Spin conditions in density-matrix bounds: nitrogen trichloride (NCl₃) with N–Cl1 at 3.5 Å, (6e, 6o)

The model geometry is C3v, with these bond lengths in Å: each N–Cl 1.76. Angle: Cl1–N–Cl2 108°. From there N–Cl1 is set to 3.5 Å, the pieces moving rigidly. H is the Coulomb Hamiltonian of 6 electrons in the 6 natural orbitals of a CASSCF/cc-pVDZ solution, averaged equally over ³A′ and ¹A′, with 26 inner orbitals (16 a′, 10 a″) kept full. This finite model is defined by its integrals in double precision, and its lower bounds say nothing about the continuum.

Orbitals (Cs labels; main atomic weights):
1 (a″): σ(N–Cl2, N–Cl3); Cl2/Cl3 3p 56%, N 2p 43%
2 (a′): σ(N–Cl2, N–Cl3); N 2p 51%, Cl2/Cl3 3p 45%
3 (a′): σ(N–Cl1); Cl1 3p 51%, N 2p 45%
4 (a′): σ*(N–Cl1); Cl1 3p 50%, N 2p 46%
5 (a′): σ*(N–Cl2, N–Cl3); Cl2/Cl3 3p 48%, N 2p 35%
6 (a″): σ*(N–Cl2, N–Cl3); N 2p 50%, Cl2/Cl3 3p 43%

The determinant Φ with occupations |221100⟩ and unpaired spins up lies at −1432.7991 hartree. E is H's lowest triplet eigenvalue, in millihartree (mEh) from there, and −E will be called the correlation energy. How much does each way of imposing the spin tighten the lower bound, and can the bounds order the triplet and the singlet of this H?

Energy bounds are rounded outwards (lower ones down, upper ones up). The gaps and percentages that follow come from the printed numbers.

⟨H⟩ is linear in the one- and two-electron density matrices (the moments), so its minimum under conditions that every state obeys is a lower bound, here certified in interval arithmetic. The minimizing moments are called the optimum. With annihilators a, occupations n = a†a and their total N, ⟨B†B⟩ ≥ 0 for any linear combination B of monomials aa (D), a†a† (Q) or a†a (G). For aaa (T1) or a†aa (T2), the three-electron terms cancel in ⟨B†B + BB†⟩ ≥ 0. T2′ is ⟨B†B + CC†⟩ ≥ 0, where C is of type a†aa and B adds single annihilators to it.

Full CI (93 ³A′ functions) gives a state Ψ with the leading weights |221100⟩ 0.941, |111111⟩ 0.021, |201120⟩ 0.014, |021102⟩ 0.0098, |211110⟩ 0.0035, |021120⟩ 0.0029 and occupations 1.948, 1.941, 1.000, 1.000, 0.062, 0.049. Ψ proves E ≤ −66.500 and is numerically exact, so a lower bound's gap to that is its own slack. The lowest singlet (¹A′, led by |222000⟩ 0.518, |220200⟩ 0.424) is at most −67.143, the lowest quintet (⁵A′, led by |211110⟩ 0.668, |121101⟩ 0.301) is at most 266.6 and the lowest septet (⁷A′, led by |111111⟩ 1.00) is at most 621.9.

With only ⟨X(N − 6)⟩ = 0, for X = 1 or a†a, every spin is admitted, so the singlet caps the bound at −67.143. ⟨X(S_z − 1)⟩ = 0 admits every S ≥ 1. ⟨S²⟩ = 2 on spin-averaged moments admits mixtures, such as 2/3 singlet and 1/3 quintet (2/3×0 + 1/3×6 = 2). Those trial states give 2/3×(−67.143) + 1/3×266.6 ≈ 44.1, which is above E, so this mixture does no harm. One can also fix ⟨S²⟩ together with any S_z of the triplet. In the top component, S_z = 1, which is Ψ's and has 4 ↑ and 2 ↓ electrons, ⟨S₋S₊⟩ = 2 − 1×2 = 0, so ⟨XS₊⟩ = 0 as well.

Lower bounds on E, with gaps over the correlation energy:
imposed | moments | DQG | DQG+T1 | DQG+T1+T2′ | seconds | ⟨S²⟩ at DQG
no spin | 204 | −75.41 (13%) | −68.69 (3.3%) | −67.447 (1.4%) | 0.05/0.09/0.5 | 0.13
S², averaged | 204 | −74.72 (12%) | −67.710 (1.8%) | −66.780 (0.42%) | 0.05/0.1/0.4 | 2.00
S_z = 1 alone | 500 | −68.85 (3.5%) | −67.039 (0.81%) | −66.648 (0.22%) | 0.2/0.3/2.0 | 2.00
S², S_z = 0 | 500 | −74.69 (12%) | −67.554 (1.6%) | −66.771 (0.41%) | 0.2/0.4/2.5 | 2.00
S², S_z = 1, S₊ | 500 | −68.83 (3.5%) | −67.038 (0.81%) | −66.644 (0.22%) | 0.2/0.3/2.4 | 2.00

The top component closes 72% of the averaged DQG gap.

Even in the top component, the DQG optimum violates T1, for example on orbitals 1 [σ(N–Cl2, N–Cl3)] and 5, 6 [σ*(N–Cl2, N–Cl3)]. Take B₁ = a₅↓a₅↑a₁↑ and B₂ = a₆↓a₆↑a₁↑ (braces are anticommutators).
rounded mean of | Ψ | DQG
{B₁†, B₁} = n₁↑n₅↑n₅↓ + (1−n₁↑)(1−n₅↑)(1−n₅↓) = 1 − n₁↑ − n₅↑ − n₅↓ + n₁↑n₅↑ + n₁↑n₅↓ + n₅↑n₅↓ | 0.0244 | 0.0273
{B₂†, B₂} = n₁↑n₆↑n₆↓ + (1−n₁↑)(1−n₆↑)(1−n₆↓) | 0.0041 | −0.0003
{B₁†, B₂} = [n₁↑ + (1−n₁↑)]a†₅↑a†₅↓a₆↓a₆↑ = a†₅↑a†₅↓a₆↓a₆↑ | 0.0095 | 0.0095
The last column's −0.0003 for B₂ is already impossible, and the cross term makes it worse. For B = B₁ − 2B₂, ⟨B†B + BB†⟩ = 0.0273 − 4×0.0003 − 4×0.0095 = −0.0119, against 0.0028 in Ψ. Alone, this 2×2 block gives E ≥ −68.71, closing 5.2% of the gap.

There too, the DQG optimum violates T2, for example on orbitals 1, 2 [σ(N–Cl2, N–Cl3)] and 5, 6 [σ*(N–Cl2, N–Cl3)]. Take B₁ = a†₅↓a₆↓a₆↑ and B₂ = a†₂↓a₆↑a₁↓.
rounded mean of | Ψ | DQG
{B₁†, B₁} = (1−n₅↓)n₆↑n₆↓ + n₅↓(1−n₆↑)(1−n₆↓) = n₅↓ − n₅↓n₆↑ − n₅↓n₆↓ + n₆↑n₆↓ | 0.0287 | 0.0269
{B₂†, B₂} = n₁↓(1−n₂↓)n₆↑ + (1−n₁↓)n₂↓(1−n₆↑) | 0.0183 | 0.0104
{B₁†, B₂} = −[n₆↑ + (1−n₆↑)]a†₂↓a†₆↓a₅↓a₁↓ = −a†₂↓a†₆↓a₅↓a₁↓ | −0.0186 | −0.0199
In the last column the cross term's size exceeds the Cauchy–Schwarz limit √(0.0269×0.0104) = 0.0167. For B = B₁ + 2B₂, ⟨B†B + BB†⟩ = 0.0269 + 4×0.0104 − 4×0.0199 = −0.0111, against 0.0275 in Ψ. Alone, this 2×2 block gives E ≥ −68.77, closing 2.6% of the gap.

With averaged moments, the DQG optimum violates T1, for example on orbitals 1 [σ(N–Cl2, N–Cl3)] and 5, 6 [σ*(N–Cl2, N–Cl3)]. Take B₁ = a₅↓a₅↑a₁↑ and B₂ = a₆↓a₆↑a₁↑.
rounded mean of | averaged Ψ | DQG
{B₁†, B₁} = n₁↑n₅↑n₅↓ + (1−n₁↑)(1−n₅↑)(1−n₅↓) = 1 − n₁↑ − n₅↑ − n₅↓ + n₁↑n₅↑ + n₁↑n₅↓ + n₅↑n₅↓ | 0.025 | 0.030
{B₂†, B₂} = n₁↑n₆↑n₆↓ + (1−n₁↑)(1−n₆↑)(1−n₆↓) | 0.004 | −0.001
{B₁†, B₂} = [n₁↑ + (1−n₁↑)]a†₅↑a†₅↓a₆↓a₆↑ = a†₅↑a†₅↓a₆↓a₆↑ | 0.009 | 0.012
The last column's −0.001 for B₂ is already impossible, and the cross term makes it worse. For B = B₁ − 2B₂, ⟨B†B + BB†⟩ = 0.030 − 4×0.001 − 4×0.012 = −0.022, against 0.005 in the averaged Ψ.

The singlet is bounded with averaged moments and ⟨S²⟩ = 0. With the top component's bounds and the two trial energies, that encloses its height above the triplet.
conditions | singlet ≥ | at least | at most
DQG | −75.29 | −75.29 − (−66.500) = −8.790 | −67.143 − (−68.83) = 1.687
DQG+T1 | −68.472 | −68.472 − (−66.500) = −1.972 | −67.143 − (−67.038) = −0.105
DQG+T1+T2′ | −67.439 | −67.439 − (−66.500) = −0.939 | −67.143 − (−66.644) = −0.499
DQG+T1 proves that the singlet is the lower of the two in these orbitals, and the last rung pins the splitting to a width of 0.440, or 68% of the trial energies' difference.